Electrons at fillings 2/9, 2/5 and 2/3 of the n = 1 Landau level, near a weaker dielectric

Spin-polarized electrons on the infinite plane are confined to the n = 1 Landau level, with ν particles per flux quantum. Lengths are in magnetic lengths ℓ, and energies in e²/ℓ. A half-space with 0.25 times the host's permittivity begins at distance 1.5, which gives each unit charge an image 0.6. The pair potential is v(r) = 1/r + 0.6/√(r² + 9), with transform v̂(k) = 2π(1 + 0.6 exp(−3k))/k. The level's form factor is F = 1 − (1/2)x, with x = k². We bound ε, the least interaction energy per particle less the uniform mean field, in this projected model.

Bounds are rounded outwards: lower ones and their terms down, and upper ones (the trial states' energies) up. Gaps and percentages come from the printed numbers.

The guiding centres Rⱼ have a structure factor s = ⟨|Σⱼ exp(ik·Rⱼ)|²⟩/N ≥ 0, averaged over angles and without the mean density's peak. Write x = k² and [f] = ∫s f exp(−x/2) dx. A particle has on average aₘ = 2ν − 2(−1)ᵐ + [Lₘ] ≥ 0 partners of relative angular momentum m, with Laguerre's Lₘ(x). The statistics make aₘ = 0 for even m. Pairs of holes can't be negative in number either, so aₘ ≥ 8 − 4/ν for odd m. With U = (1 − (1/2)x)² v̂/(4π), ε = ε₀ + [U]/2, where ε₀ = −½∫U exp(−x/2) dx = −0.55011, rounded down. Since s ≥ 0, any W ≤ U has [W] ≤ [U]. A certificate is a W whose moment the constraints bound from below. Interval arithmetic proves each inequality for all x > 0.

Those are the pair constraints. For three-fermion operators O, ⟨O†O + OO†⟩ ≥ 0 gives matrix conditions on the same unknowns. T2 is for a pair with odd m and a hole with angular momentum j about it, up to some m + j. Its diagonal is aₘ/4 + [ψ] ≥ 1, where ψ = 2(i!/(i + l)!) xˡ Lᵢ⁽ˡ⁾(x)² exp(−x/2), i = min(m, j) and l = |m − j|. T1 is for three particles, up to some total angular momentum, and starts with 3a₁ + a₃ ≥ 16 − 16/(3ν).

ν = 2/9.
W = 0.1429L₀ + 0.0272L₁ + 0.11L₂ + 0.019L₃ = 0.2991 − 0.3042x + 0.167x²/2 − 0.019x³/6 ≤ U

x | 0.5 | 1 | 1.9 | 4 | 7.7 | 10 | 15
U | 0.4264 | 0.1287 | 0.0009 | 0.2504 | 1.464 | 2.530 | 5.454
W | 0.1675 | 0.0752 | 0.0008 | 0.2156 | 1.462 | 2.440 | 3.836

So [W] = 0.4134 − 0.5982ν + 0.0272a₁ + 0.019a₃, and ε ≥ −0.55011 + 0.14023 = −0.40988.

ν = 2/5. Use T2 for m = 1 and j = 2, with ψ = x(2 − x)² exp(−x/2). The optimum with pair constraints alone violates it, with a₁/4 + [ψ] = 0.705.
W = 0.1L₀ + 0.011L₁ + 0.087L₂ + 0.007L₃ + 0.032ψ = 0.205 − 0.206x + 0.108x²/2 − 0.007x³/6 + 0.032ψ ≤ U

x | 0.5 | 1 | 1.9 | 4 | 6.4 | 12.4
U | 0.4264 | 0.1287 | 0.0009 | 0.2504 | 0.9569 | 3.839
W | 0.1434 | 0.0712 | 0.0008 | 0.2396 | 0.9542 | 3.816

So [W] ≥ 0.20866 + 0.006a₃ + 0.032(a₁/4 + [ψ] − 1) + 0.001(3a₁ + a₃ − 8/3), and ε ≥ −0.55011 + 0.10433 = −0.44578.

ν = 2/3. Use T2 for m = 1 and j = 2, with ψ = x(2 − x)² exp(−x/2). The optimum with pair constraints alone violates it, with a₁/4 + [ψ] = 0.885.
W = 0.096L₀ + 0.00775L₁ + 0.086L₂ + 0.007L₃ + 0.031ψ = 0.19675 − 0.20075x + 0.107x²/2 − 0.007x³/6 + 0.031ψ ≤ U

x | 0.5 | 1 | 2 | 4 | 6.5 | 11.8 | 15
U | 0.4264 | 0.1287 | 0 | 0.2504 | 0.9931 | 3.495 | 5.454
W | 0.1368 | 0.0671 | −0.0001 | 0.2422 | 0.9901 | 3.457 | 5.329

So [W] ≥ 0.11716 + 0.007(a₃ − 2) + 0.031(a₁/4 + [ψ] − 1), and ε ≥ −0.55011 + 0.05858 = −0.49153.

Upper bounds come from Hartree–Fock states. Uniform occupation gives νε₀, and each density wave adds its direct energy less its exchange.

State | ν = 2/9 | ν = 2/5 | ν = 2/3
uniform occupation | −0.1222 | −0.2200 | −0.3667
stripes | −0.3341 (period 5.4) | −0.3975 (period 5.1) | −0.4635 (period 5.1)
triangular Wigner crystal | −0.3724 | −0.4030 | −0.4716 (of holes)
triangular crystal of 2-particle bubbles | −0.3284 | −0.4091 | −0.4696 (of holes)
triangular crystal of 3-particle bubbles | – | −0.3906 | −0.4527 (of holes)

Optimized lower bounds follow, first from the pair constraints up to a given m, and last with one group of them left out.

Constraints | ν = 2/9 | ν = 2/5 | ν = 2/3 | Time
s ≥ 0 alone | −0.5502 | −0.5502 | −0.5502 | –
m ≤ 1 | −0.5502 | −0.5502 | −0.5502 | 0.05 s
m ≤ 3 | −0.4097 | −0.4501 | −0.4932 | 0.06 s
m ≤ 5 | −0.4004 | −0.4499 | −0.4929 | 0.1 s
m ≤ 7 | −0.3998 | −0.4496 | −0.4926 | 0.08 s
m ≤ 11 | −0.3995 | −0.4493 | −0.4925 | 0.1 s
m ≤ 15 | −0.3992 | −0.4492 | −0.4924 | 0.1 s
m ≤ 19 | −0.3991 | −0.4492 | −0.4924 | 0.2 s
pairs and T1 to 15 | −0.3991 | −0.4463 | −0.4924 | 0.3 s
pairs and T2 to 4 | −0.3991 | −0.4451 | −0.4912 | 0.2 s
pairs and T2 to 10 | −0.3980 | −0.4380 | −0.4878 | 0.6 s
pairs and T1 to 15 and T2 to 16 | −0.3949 | −0.4349 | −0.4860 | 1.7 s
m ≤ 19 without the statistics' zeros | −0.3994 | −0.4496 | −0.4925 | –
m ≤ 19 without aₘ ≥ 0 | −0.4262 | −0.4546 | −0.4924 | –
m ≤ 19 without hole pairs | – | – | −0.4970 | –

With gaps relative to the best trial state's gain over uniform occupation:
At ν = 2/9, −0.3949 ≤ ε ≤ −0.3724 (9.0%); T1 and T2 close 16% of the gap that pairs leave.
At ν = 2/5, −0.4349 ≤ ε ≤ −0.4091 (14%); T1 and T2 close 36% of the gap that pairs leave.
At ν = 2/3, −0.4860 ≤ ε ≤ −0.4716 (14%); T1 and T2 close 31% of the gap that pairs leave.

The first amplitudes at the relaxations' optima are uncertified, and 0 means under 0.0005.

m | 1 | 3 | 5 | 7
pseudopotential Vₘ | 0.556 | 0.437 | 0.340 | 0.290
ν = 2/9: aₘ with pair constraints | 0 | 0 | 0 | 3.39
with T1 and T2 | 0 | 0 | 1.16 | 0.89
in the best trial state | 0.03 | 0.31 | 1.03 | 1.64
ν = 2/5: aₘ with pair constraints | 0.64 | 0 | 5.15 | 1.72
with T1 and T2 | 1.02 | 0.25 | 2.98 | 1.77
in the best trial state | 1.14 | 0.86 | 1.67 | 2.07
ν = 2/3: aₘ with pair constraints | 2.06 | 2.00 | 4.52 | 2.65
with T1 and T2 | 2.30 | 2.00 | 3.43 | 2.74
in the best trial state | 2.14 | 2.70 | 3.04 | 2.76